Diffusion coefficient of an exclusion process with neighbour-dependent hopping

Each site of an infinite chain is empty (0) or holds a particle (1). Strings of adjacent sites change at these rates:
0100 ⇌ 0010: 10 both ways
1100 ⇌ 1010: 1 both ways
1101 ⇌ 1011: 2 both ways
In equilibrium the sites are independent, and 0, 1 have probabilities 2/3, 1/3. Particles are conserved, so there is no gap: if nothing else is conserved, hydrodynamics predicts that a wave of small wave number k relaxes at the rate Dk². Bound the Green–Kubo coefficient D.

Bounds are rounded outwards (lower ones down, upper ones up). Percentages come from the printed bounds, and the one after “at least” is rounded down.

The density is 1/3, and the particle number's variance per site is χ = 2/9. By the Varadhan–Spohn formula, Dχ is the infimum of ΣPc(d + δG)². The sum is over the forward moves, of probability P, rate c and particle displacement d, and δG is the change in any weighted count G of local patterns. G = 0 gives Dχ ≤ (8/81)(10) + (4/81) + (2/81)(2) = 88/81, so D ≤ 44/9.

Upper bounds. Let N count a pattern, with * for any site. Scaling one count optimally removes b²/A, where b = ΣPc·d·δG and A = ΣPc·δG². For G = N(1*11) − N(11*1), the flux Pc splits by (d, δG) as (1, −1): 160/6561, (1, 0): 5368/6561, (1, 1): 1456/6561, (1, 2): 16/729. The best distinct gains from a pattern of up to 4 sites that contains no 0, alone or less its mirror image:
G | b | A | D ≤
N(11) | −4/81 | 4/81 | 4.667
N(1*1) | 4/81 | 388/729 | 4.869
N(111) | −4/243 | 28/729 | 4.858
N(1*11) | 88/729 | 344/2187 | 4.473
N(11*1) | −88/729 | 328/2187 | 4.452
N(1*11) − N(11*1) | 176/729 | 2192/6561 | 4.104
Together, N(1*11) − N(11*1) and N(11) have A = [[2192,144], [144,324]]/6561 and b = (176/729, −4/81). The weights −A⁻¹b = (−108/133, 181/133) remove b·A⁻¹b, and give D ≤ 3.705.

Lower bounds. Take other reversible rates a, of either sign, on the same moves, such that forward minus backward rates in a window equal h(window less its last site) − h(window less its first). Then ΣPa·δG = 0 for every G, and Cauchy–Schwarz gives Dχ ≥ (ΣPad)²/Σ(Pa²/c).
With each rule padded to 4 sites, take a = 1 for 0100→0010, −1 for 1101→1011, and otherwise 0. Then h = [*1*] − [*11] + [1*1] − [11*], where brackets test a pattern. So Dχ ≥ (2/27)²/(1/45), and D ≥ 10/9.

Optimizing over all patterns, or all such rates, within a window:
sites | independent choices of a | D ≥ | D ≤ | seconds
2 | – | – | 4.667 | <0.01
3 | – | – | 4.667 | <0.01
4 | 1 | 1.111 | 3.698 | <0.01
5 | – | – | 3.342 | 0.01
6 | 1 | 1.111 | 3.051 | 0.04
7 | – | – | 2.867 | 0.1
8 | 3 | 1.212 | 2.729 | 0.8
10 | 11 | 1.326 | – | 1

So 1.326 ≤ D ≤ 2.729, a width of 51% of the upper bound. The uncorrelated estimate G = 0 is too high by at least 79%. With the same rates at other densities (a on 8 sites, G on 7):
density | bound from G = 0 | D ≥ | D ≤
1/19 | 9.031 | 8.818 | 8.885
1/7 | 7.511 | 6.269 | 6.798
3/5 | 2.560 | 0.2148 | 0.7935
9/11 | 1.819 | 1.210 | 1.257